The saturation field of a Heisenberg magnet on a graph of six sites and ten bonds

Site i has spin sᵢ and spin vector Sᵢ (ħ = 1). When −BΣᵢ Sᵢᶻ is added, the fully polarized state is a ground state exactly when B ≥ B*. Enclose B* for
  (a) H = S₁·S₂ + 3S₁·S₃ + 3S₁·S₄ + 3S₂·S₃ + 3S₂·S₄ + 3S₃·S₅ + 3S₃·S₆ + 3S₄·S₅ + 3S₄·S₆ + S₅·S₆, with spin 3/2 on sites 1, 2, 5 and 6; 1/2 on sites 3 and 4
  (b) H = 2S₁·S₂ + S₁·S₃ + S₁·S₄ + S₂·S₃ + S₂·S₄ + S₃·S₅ + S₃·S₆ + S₄·S₅ + S₄·S₆ + 2S₅·S₆, with all spins 1/2
  (c) H = S₁·S₂ + S₁·S₃ + S₁·S₄ + S₂·S₃ + S₂·S₄ + S₃·S₅ + S₃·S₆ + S₄·S₅ + S₄·S₆ + S₅·S₆, with all spins 3/2
  (d) H = S₁·S₂ + S₁·S₃ + S₁·S₄ + S₂·S₃ + S₂·S₄ + S₃·S₅ + S₃·S₆ + S₄·S₅ + S₄·S₆ + S₅·S₆, with all spins 1/2

(a) Put nᵢ = sᵢ − Sᵢᶻ ≥ 0 and let J be the couplings. Counted from the polarized state, the energy is Σ Jnᵢnⱼ + Σ (B − Σⱼ Jsⱼ)nᵢ plus the transverse exchange. With |A|² = A†A, that exchange is the cross part of W/2, where
  W = (1/11)|11S₁⁺ + S₂⁺ + 3S₃⁺ + 3S₄⁺|² + (15/22)|4S₂⁺ + S₃⁺ + S₄⁺|² + (1/2)|3S₃⁺ − S₄⁺ + 2S₅⁺ + 2S₆⁺|² + 4|S₄⁺ + S₅⁺ + S₆⁺|² + 5|S₅⁺ − S₆⁺|².
The rest of W is Σ κᵢSᵢ⁻Sᵢ⁺, and Sᵢ⁻Sᵢ⁺ = nᵢ(2sᵢ + 1 − nᵢ) ≤ 2sᵢnᵢ. Both W and Σ Jnᵢnⱼ are nonnegative and can be dropped. So no number of flips lowers the energy once B ≥ Σⱼ Jsⱼ + κᵢsᵢ at every site:
site | Σⱼ Jsⱼ | κᵢ | field
1 | 9/2 | 11 | 21
2 | 9/2 | 1/11 + 120/11 = 11 | 21
3 | 18 | 9/11 + 15/22 + 9/2 = 6 | 21
4 | 18 | 9/11 + 15/22 + 1/2 + 4 = 6 | 21
5 | 9/2 | 2 + 4 + 5 = 11 | 21
6 | 9/2 | 2 + 4 + 5 = 11 | 21
So B* ≤ 21.

One magnon, made by Σ uᵢSᵢ⁻, lowers the energy if B < Σ Jsᵢsⱼ(uᵢ − uⱼ)²/Σ sᵢuᵢ². With u = (−1, −1, 6, 6, −1, −1),
  B* ≥ [18·7²]/[6·1² + 6²] = 21. The bounds meet, so B* = 21.

(b) Now
  W = (1/2)|2S₁⁺ + 2S₂⁺ + S₃⁺ + S₄⁺|² + (1/2)|S₃⁺ + S₄⁺ + 2S₅⁺ + 2S₆⁺|² + |S₃⁺ − S₄⁺|².
It is enough that B reach these fields:
site | Σⱼ Jsⱼ | κᵢ | field
1 | 2 | 2 | 3
2 | 2 | 2 | 3
3 | 2 | 1/2 + 1/2 + 1 = 2 | 3
4 | 2 | 1/2 + 1/2 + 1 = 2 | 3
5 | 2 | 2 | 3
6 | 2 | 2 | 3
So B* ≤ 3.

With u = (0, 2, −2, −2, 1, 1),
  B* ≥ [2² + (1/2)·4² + 3²]/[(3/2)·2² + 1²] = 3. The bounds meet, so B* = 3.

(c) Now
  W = (1/3)|3S₁⁺ + S₂⁺ + S₃⁺ + S₄⁺|² + (1/6)|4S₂⁺ + S₃⁺ + S₄⁺|² + (1/6)|3S₃⁺ − S₄⁺ + 2S₅⁺ + 2S₆⁺|² + (4/3)|S₄⁺ + S₅⁺ + S₆⁺|² + |S₅⁺ − S₆⁺|².
It is enough that B reach these fields:
site | Σⱼ Jsⱼ | κᵢ | field
1 | 9/2 | 3 | 9
2 | 9/2 | 1/3 + 8/3 = 3 | 9
3 | 6 | 1/3 + 1/6 + 3/2 = 2 | 9
4 | 6 | 1/3 + 1/6 + 1/6 + 4/3 = 2 | 9
5 | 9/2 | 2/3 + 4/3 + 1 = 3 | 9
6 | 9/2 | 2/3 + 4/3 + 1 = 3 | 9
So B* ≤ 9.

With u = (−1, −1, 2, 2, −1, −1),
  B* ≥ [18·3²]/[6·1² + 3·2²] = 9. The bounds meet, so B* = 9.

(d) Now
  W = (1/3)|3S₁⁺ + S₂⁺ + S₃⁺ + S₄⁺|² + (1/6)|4S₂⁺ + S₃⁺ + S₄⁺|² + (1/6)|3S₃⁺ − S₄⁺ + 2S₅⁺ + 2S₆⁺|² + (4/3)|S₄⁺ + S₅⁺ + S₆⁺|² + |S₅⁺ − S₆⁺|².
It is enough that B reach these fields:
site | Σⱼ Jsⱼ | κᵢ | field
1 | 3/2 | 3 | 3
2 | 3/2 | 1/3 + 8/3 = 3 | 3
3 | 2 | 1/3 + 1/6 + 3/2 = 2 | 3
4 | 2 | 1/3 + 1/6 + 1/6 + 4/3 = 2 | 3
5 | 3/2 | 2/3 + 4/3 + 1 = 3 | 3
6 | 3/2 | 2/3 + 4/3 + 1 = 3 | 3
So B* ≤ 3.

With u = (−1, −1, 2, 2, −1, −1),
  B* ≥ [2·3²]/[2·1² + 2²] = 3. The bounds meet, so B* = 3.